From D towards DQG, one inequality at a time: triazene (H₂NNNH), (8e, 8o)

The model geometry is planar Cs, with these bond lengths in Å: N1–N2 1.32; N2–N3 1.24; N1–H1 1.02; N1–H2 1.01; N3–H3 1.04. Angles: N3–N2–N1 120°, H1–N1–N2 122°, H2–N1–N2 117°, H3–N3–N2 112°. Dihedrals: N3–N2–N1–H1 0°, H3–N3–N2–N1 0°. H is the Coulomb Hamiltonian of 8 electrons in the 8 natural orbitals of a ¹A′ CASSCF/cc-pVDZ solution, with 8 inner orbitals (7 a′, 1 a″) kept full. This finite model is defined by its integrals in double precision, and its lower bounds say nothing about the continuum.

Orbitals (Cs labels; main atomic weights):
1 (a′): σ(N1–N2, N1–H2); N1 2p 29%, N1 2s 27%, N2 2p 20%
2 (a′): σ(N1–N2, N1–H2); N1 2p 45%, N2 2p 26%
3 (a′): σ(N2–N3); N2/N3 2p 79%, N1 2p 10%
4 (a″): π(N2–N3); N3 2p 56%, N2 2p 41%
5 (a″): π*(N2–N3); N2 2p 49%, N3 2p 42%
6 (a′): σ*(N2–N3); N3 2p 30%, N2 2s 25%, N2 2p 21%
7 (a′): σ*(N1–N2, N1–H2); H2 1s 29%, N2 2p 24%, N1 2s 21%
8 (a′): σ*(N1–N2, N1–H2); N1 2p 38%, H2 1s 28%, N2 2p 23%

The determinant Φ with occupations |22220000⟩ lies at −165.0182 hartree. E is H's lowest singlet eigenvalue, in millihartree (mEh) from there, and −E will be called the correlation energy. Starting from the D lower bound, how much does each short violated inequality of type Q or G buy?

Energy bounds are rounded outwards (lower ones down, upper ones up). The gaps and percentages that follow come from the printed numbers.

⟨H⟩ is linear in the one- and two-electron density matrices (the moments), so its minimum under conditions that every state obeys is a lower bound, here certified in interval arithmetic. The minimizing moments are called the optimum. With annihilators a, occupations n = a†a and their total N, ⟨B†B⟩ ≥ 0 for any linear combination B of monomials aa (D), a†a† (Q) or a†a (G). The moments are spin-invariant, and obey the sum rules ⟨X(N − 8)⟩ = ⟨XS_z⟩ = 0 for X = 1 or a†a.

Full CI (924 ¹A′ functions) gives a state Ψ with the leading weights |22220000⟩ 0.935, |22202000⟩ 0.029, |22111100⟩ 0.0081, |11220011⟩ 0.0037, |02220020⟩ 0.0023, |22020200⟩ 0.0022 and occupations 1.984, 1.981, 1.976, 1.926, 0.074, 0.025, 0.018, 0.017. Ψ proves E ≤ −121.41 and is numerically exact, so a lower bound's gap to that is its own slack. D gives E ≥ −5602.4, a gap of 4514% of the correlation energy, and DQG gives E ≥ −128.72 (6.0%, in 0.3 s). Each step below finds a few monomials that expose a violation in the last optimum, imposes the condition on all their combinations (a small block of its matrix), and minimizes again. Progress is given as a share of the way from D to DQG. Moments are uncertified, and those of the D optimum include the occupations 3.281, 1.572, 2.977, 0.000, 0.000, 0.028, 0.128, 0.014.

Step 1. The optimum violates G on orbitals 1 [σ(N1–N2, N1–H2)] and 3 [σ(N2–N3)]. For B = a†₁↑a₃↓, B†B = (1−n₁↑)n₃↓ = n₃↓ − n₁↑n₃↓ has the mean 0.007 in Ψ, but −3.342 in that optimum. Then E ≥ −4996.9, up by 605.5, and 11% of the way.

Step 2. The optimum violates G on orbitals 2 [σ(N1–N2, N1–H2)] and 3 [σ(N2–N3)]. For B = a†₃↑a₂↑, B†B = n₂↑(1−n₃↑) = n₂↑ − n₂↑n₃↑ has the mean 0.012 in Ψ, but −2.248 in that optimum. Then E ≥ −4457.7, up by 539.2, and 21% of the way.

Step 3. The optimum violates G on orbitals 1, 2 [σ(N1–N2, N1–H2)]. For B = a†₂↑a₁↑, B†B = n₁↑(1−n₂↑) = n₁↑ − n₁↑n₂↑ has the mean 0.009 in Ψ, but −1.562 in that optimum. Then E ≥ −4239.8, up by 217.9, and 25% of the way.

Step 4. The optimum violates G on orbitals 2 [σ(N1–N2, N1–H2)] and 3 [σ(N2–N3)]. Take B₁ = a†₃↑a₂↓ and B₂ = a†₂↑a₃↓.
rounded mean of | Ψ | after step 3
B₁†B₁ = n₂↓(1−n₃↑) = n₂↓ − n₂↓n₃↑ | 0.010 | −0.342
B₂†B₂ = (1−n₂↑)n₃↓ = n₃↓ − n₂↑n₃↓ | 0.008 | −0.398
B₁†B₂ = a†₂↓a₃↑a†₂↑a₃↓ = −a†₂↑a†₂↓a₃↓a₃↑ | −0.002 | 1.587
The last column's −0.398 for B₂ is already impossible, and the cross term makes it worse. For B = B₁ − B₂, ⟨B†B⟩ = −0.342 − 0.398 − 2×1.587 = −3.914, against 0.022 in Ψ. Then E ≥ −3880.9, up by 358.9, and 31% of the way.

Step 5. The optimum violates G on orbitals 1, 2 [σ(N1–N2, N1–H2)] and 3 [σ(N2–N3)]. Take B₁ = a†₂↑a₁↑ and B₂ = a†₃↑a₁↑.
rounded mean of | Ψ | after step 4
B₁†B₁ = n₁↑(1−n₂↑) = n₁↑ − n₁↑n₂↑ | 0.009 | 0.000
B₂†B₂ = n₁↑(1−n₃↑) = n₁↑ − n₁↑n₃↑ | 0.012 | −0.148
B₁†B₂ = −n₁↑a†₃↑a₂↑ | 0.000 | −1.190
The last column's −0.148 for B₂ is already impossible, and the cross term makes it worse. For B = B₁ + B₂, ⟨B†B⟩ = 0.000 − 0.148 − 2×1.190 = −2.528, against 0.021 in Ψ. Then E ≥ −3660.7, up by 220.2, and 35% of the way.

Step 6. The optimum violates G on orbitals 1 [σ(N1–N2, N1–H2)] and 4 [π(N2–N3)]. For B = a†₁↑a₄↓, B†B = (1−n₁↑)n₄↓ = n₄↓ − n₁↑n₄↓ has the mean 0.007 in Ψ, but −2.321 in that optimum. Then E ≥ −3450.0, up by 210.7, and 39% of the way.

Step 7. The optimum violates G on orbitals 1, 2 [σ(N1–N2, N1–H2)] and 3 [σ(N2–N3)]. Take B₁ = a†₁↑a₂↑ and B₂ = a†₃↑a₂↑.
rounded mean of | Ψ | after step 6
B₁†B₁ = (1−n₁↑)n₂↑ = n₂↑ − n₁↑n₂↑ | 0.008 | 0.050
B₂†B₂ = n₂↑(1−n₃↑) = n₂↑ − n₂↑n₃↑ | 0.012 | 0.000
B₁†B₂ = −n₂↑a†₃↑a₁↑ | 0.000 | 0.835
In the last column B₂ has a mean square of about zero, which by Cauchy–Schwarz leaves no room for such a cross term. For B = B₁ − B₂, ⟨B†B⟩ = 0.050 + 0.000 − 2×0.835 = −1.620, against 0.020 in Ψ. Then E ≥ −3363.4, up by 86.6, and 41% of the way.

Step 8. The optimum violates G on orbitals 1, 2 [σ(N1–N2, N1–H2)] and 3 [σ(N2–N3)]. Take B₁ = a†₁↑a₃↑ and B₂ = a†₂↑a₃↑.
rounded mean of | Ψ | after step 7
B₁†B₁ = (1−n₁↑)n₃↑ = n₃↑ − n₁↑n₃↑ | 0.008 | 0.024
B₂†B₂ = (1−n₂↑)n₃↑ = n₃↑ − n₂↑n₃↑ | 0.009 | −0.055
B₁†B₂ = −n₃↑a†₂↑a₁↑ | 0.000 | −0.936
The last column's −0.055 for B₂ is already impossible, and the cross term makes it worse. For B = B₁ + B₂, ⟨B†B⟩ = 0.024 − 0.055 − 2×0.936 = −1.903, against 0.017 in Ψ. Then E ≥ −3302.5, up by 60.9, and 42% of the way.

Step 9. The optimum violates G on orbitals 1 [σ(N1–N2, N1–H2)], 3 [σ(N2–N3)] and 7 [σ*(N1–N2, N1–H2)]. Take B₁ = a†₇↑a₃↓ and B₂ = a†₁↑a₃↓.
rounded mean of | Ψ | after step 8
B₁†B₁ = n₃↓(1−n₇↑) = n₃↓ − n₃↓n₇↑ | 0.981 | 0.291
B₂†B₂ = (1−n₁↑)n₃↓ = n₃↓ − n₁↑n₃↓ | 0.007 | 0.000
B₁†B₂ = −n₃↓a†₁↑a₇↑ | 0.000 | −0.795
In the last column B₂ has a mean square of about zero, which by Cauchy–Schwarz leaves no room for such a cross term. For B = B₁ + B₂, ⟨B†B⟩ = 0.291 + 0.000 − 2×0.795 = −1.299, against 0.988 in Ψ. Then E ≥ −3183.7, up by 118.8, and 44% of the way.

Step 10. The optimum violates G on orbitals 1, 2 [σ(N1–N2, N1–H2)], 4 [π(N2–N3)] and 5 [π*(N2–N3)]. Take B₁ = a†₂↑a₅↓ and B₂ = a†₁↑a₄↓.
rounded mean of | Ψ | after step 9
B₁†B₁ = (1−n₂↑)n₅↓ = n₅↓ − n₂↑n₅↓ | 0.001 | 0.043
B₂†B₂ = (1−n₁↑)n₄↓ = n₄↓ − n₁↑n₄↓ | 0.007 | 0.000
B₁†B₂ = a†₅↓a₂↑a†₁↑a₄↓ = −a†₁↑a†₅↓a₄↓a₂↑ | 0.000 | 0.676
In the last column B₂ has a mean square of about zero, which by Cauchy–Schwarz leaves no room for such a cross term. For B = B₁ − B₂, ⟨B†B⟩ = 0.043 + 0.000 − 2×0.676 = −1.309, against 0.008 in Ψ. Then E ≥ −3141.5, up by 42.2, and 45% of the way.

Some later steps, taken in the same way:
step | type | the block's lowest eigenvalue | E ≥ | of the way | gap over −E
15 | G | −0.93 | −2716.6 | 53% | 2138%
20 | G | −0.44 | −2368.5 | 59% | 1851%
30 | Q | −0.38 | −1985.0 | 66% | 1535%
40 | G | −0.27 | −1755.5 | 70% | 1346%

At step 10, withdrawing the block of step 1, 2, 3, 4, 5, 6, 7, 8, 9 or 10 would cost under 0.1, under 0.1, under 0.1, 83.9, 257.7, under 0.1, 106.1, 65.6, 133.8 or 42.2 mEh. After step 40, the whole matrices still have an eigenvalue of −0.66 in Q and −2.7 in G.